Low levels of a Coulomb-plus-logarithmic potential for charmonium, bounded by tangent power laws

In the continuum in three dimensions, H = −0.625∇² + V(r), in GeV and GeV⁻¹, for two quarks of mass 1.6, with V(r) = −0.3/r + 0.6 ln r. A level (n,ℓ) has n radial nodes and angular momentum ℓ. Bound (0,0), (0,1), (1,0), (0,2), (1,1), (2,0), (1,2), (1,3) and (3,0), with errors relative to each level's kinetic energy.

Bounds are rounded outwards (lower ones down, upper ones up). Errors and gaps come from the printed numbers.

Here V′ = 0.3/r² + 0.6/r is positive, and V″ = −0.6(1 + r)/r³. If V is a convex function of h(r), each tangent c + a h lies below V and bounds every level from below, by min–max. Concavity gives upper bounds. Any contact radius t is valid. The tables round the best t, and give the tangent's a and c, the level in the potential a h, and the bound that results. Errors are measured from the middle of the node count's intervals, in the last table.

For h = −1/r, rV″ + 2V′ = 0.6/r is positive, so V is convex in h. Then a = 0.3 + 0.6t and c = 0.6(1 + ln(t)). The Coulomb levels give E ≥ c − 0.4a²/N², with N = n + ℓ + 1. This is best where t³V′ = 0.3t + 0.6t² equals 1.25N².
level | N | t | a | c | level of a h | lower | error
(0,0) | 1 | 1.21 | 1.026 | 0.7144 | −0.4211 | 0.293 | 29%
(0,1) | 2 | 2.6 | 1.860 | 1.1733 | −0.3460 | 0.827 | 18%
(1,0) | 2 | 2.6 | 1.860 | 1.1733 | −0.3460 | 0.827 | 52%
(0,2) | 3 | 4.1 | 2.760 | 1.4466 | −0.3386 | 1.108 | 12%
(1,1) | 3 | 4.1 | 2.760 | 1.4466 | −0.3386 | 1.108 | 37%
(2,0) | 3 | 4.1 | 2.760 | 1.4466 | −0.3386 | 1.108 | 61%
(1,2) | 4 | 5.5 | 3.600 | 1.6228 | −0.3240 | 1.298 | 29%
(1,3) | 5 | 7 | 4.500 | 1.7675 | −0.3240 | 1.443 | 23%
(3,0) | 4 | 5.5 | 3.600 | 1.6228 | −0.3240 | 1.298 | 66%

For h = r², rV″ − V′ = −0.9/r² − 1.2/r is negative, so V is concave in h. Then a = 0.15(1 + 2t)/t³ and c = 0.15(−3/t − 2 + 4 ln(t)). The oscillator gives E ≤ c + M√(0.625a), with M = 4n + 2ℓ + 3. This is best where t³V′ = 0.3t + 0.6t² equals 0.3125M².
level | M | t | a | c | level of a h | upper | error
(0,0) | 3 | 1.93 | 0.1014 | −0.1386 | 0.7552 | 0.617 | 48%
(0,1) | 5 | 3.4 | 0.02977 | 0.3019 | 0.6820 | 0.984 | 26%
(1,0) | 7 | 4.8 | 0.01438 | 0.5474 | 0.6636 | 1.211 | 56%
(0,2) | 7 | 4.8 | 0.01438 | 0.5474 | 0.6636 | 1.211 | 18%
(1,1) | 9 | 6.2 | 0.008434 | 0.7221 | 0.6534 | 1.376 | 43%
(2,0) | 11 | 7.7 | 0.0053884 | 0.8663 | 0.6384 | 1.505 | 57%
(1,2) | 11 | 7.7 | 0.0053884 | 0.8663 | 0.6384 | 1.505 | 34%
(1,3) | 13 | 9.1 | 0.003822 | 0.9755 | 0.6354 | 1.611 | 29%
(3,0) | 15 | 10.6 | 0.002796 | 1.0741 | 0.6270 | 1.702 | 57%

For h = ln r, rV″ + V′ = −0.3/r² is negative, so V is concave in h. Then a = 0.3/t + 0.6 and c = −0.3(1 + ln(t))/t. By scaling, E ≤ c + a[ε − ½ ln(1.6a)], where ε is a node-count bound for −∇² + ln r.
level | ε | t | a | c | level of a h | upper | error
(0,0) | 1.0444 | 1.53 | 0.7961 | −0.2795 | 0.7351 | 0.456 | 9.4%
(0,1) | 1.6412 | 3 | 0.700000 | −0.20986 | 1.10917 | 0.8994 | 2.7%
(1,0) | 1.8475 | 3.7 | 0.68108 | −0.1872 | 1.2290 | 1.042 | 8.4%
(0,2) | 2.0134 | 4.4 | 0.668182 | −0.16920 | 1.32300 | 1.1538 | 1.3%
(1,1) | 2.151 | 5.1 | 0.65882 | −0.1547 | 1.3998 | 1.246 | 4.0%
(2,0) | 2.2897 | 5.9 | 0.65085 | −0.1411 | 1.4771 | 1.336 | 6.8%
(1,2) | 2.3875 | 6.5 | 0.646154 | −0.13254 | 1.53194 | 1.3994 | 2.1%
(1,3) | 2.5798 | 7.9 | 0.637975 | −0.11646 | 1.63929 | 1.5229 | 1.4%
(3,0) | 2.5958 | 8.1 | 0.637037 | −0.11451 | 1.64754 | 1.534 | 6.0%

A validated node count gives the true levels. They are shown with the gap between the best bounds above, the uncertified kinetic energy and mean radius, and the local power 1 + rV″/V′ there:
level | E between | envelope gap | ⟨T⟩ | ⟨r⟩ | power
(0,0) | 0.4164 and 0.4165 | 39% | 0.421 | 1.71 | −0.23
(0,1) | 0.88972 and 0.88973 | 20% | 0.356 | 3.17 | −0.14
(1,0) | 1.0121 and 1.0122 | 60% | 0.357 | 4.16 | −0.11
(0,2) | 1.14954 and 1.14955 | 14% | 0.336 | 4.62 | −0.10
(1,1) | 1.2325 and 1.2326 | 41% | 0.336 | 5.66 | −0.08
(2,0) | 1.3131 and 1.3132 | 67% | 0.338 | 6.67 | −0.07
(1,2) | 1.39240 and 1.39241 | 31% | 0.327 | 7.13 | −0.07
(1,3) | 1.51839 and 1.51840 | 25% | 0.321 | 8.59 | −0.06
(3,0) | 1.5144 and 1.5145 | 72% | 0.328 | 9.19 | −0.05

Of the eight steps between these levels in order of energy, the envelopes prove (0,0) < (0,1) and (1,0) < (0,2). Convexity in −1/r itself (Baumgartner–Grosse–Martin) puts (1,0) above (0,1), (1,1) above (0,2) and (2,0) above (1,1), in fact by 0.12, 0.083 and 0.081. Concavity in r² puts (1,0) below (0,2) and (2,0) below (1,2), in fact by 0.14 and 0.079.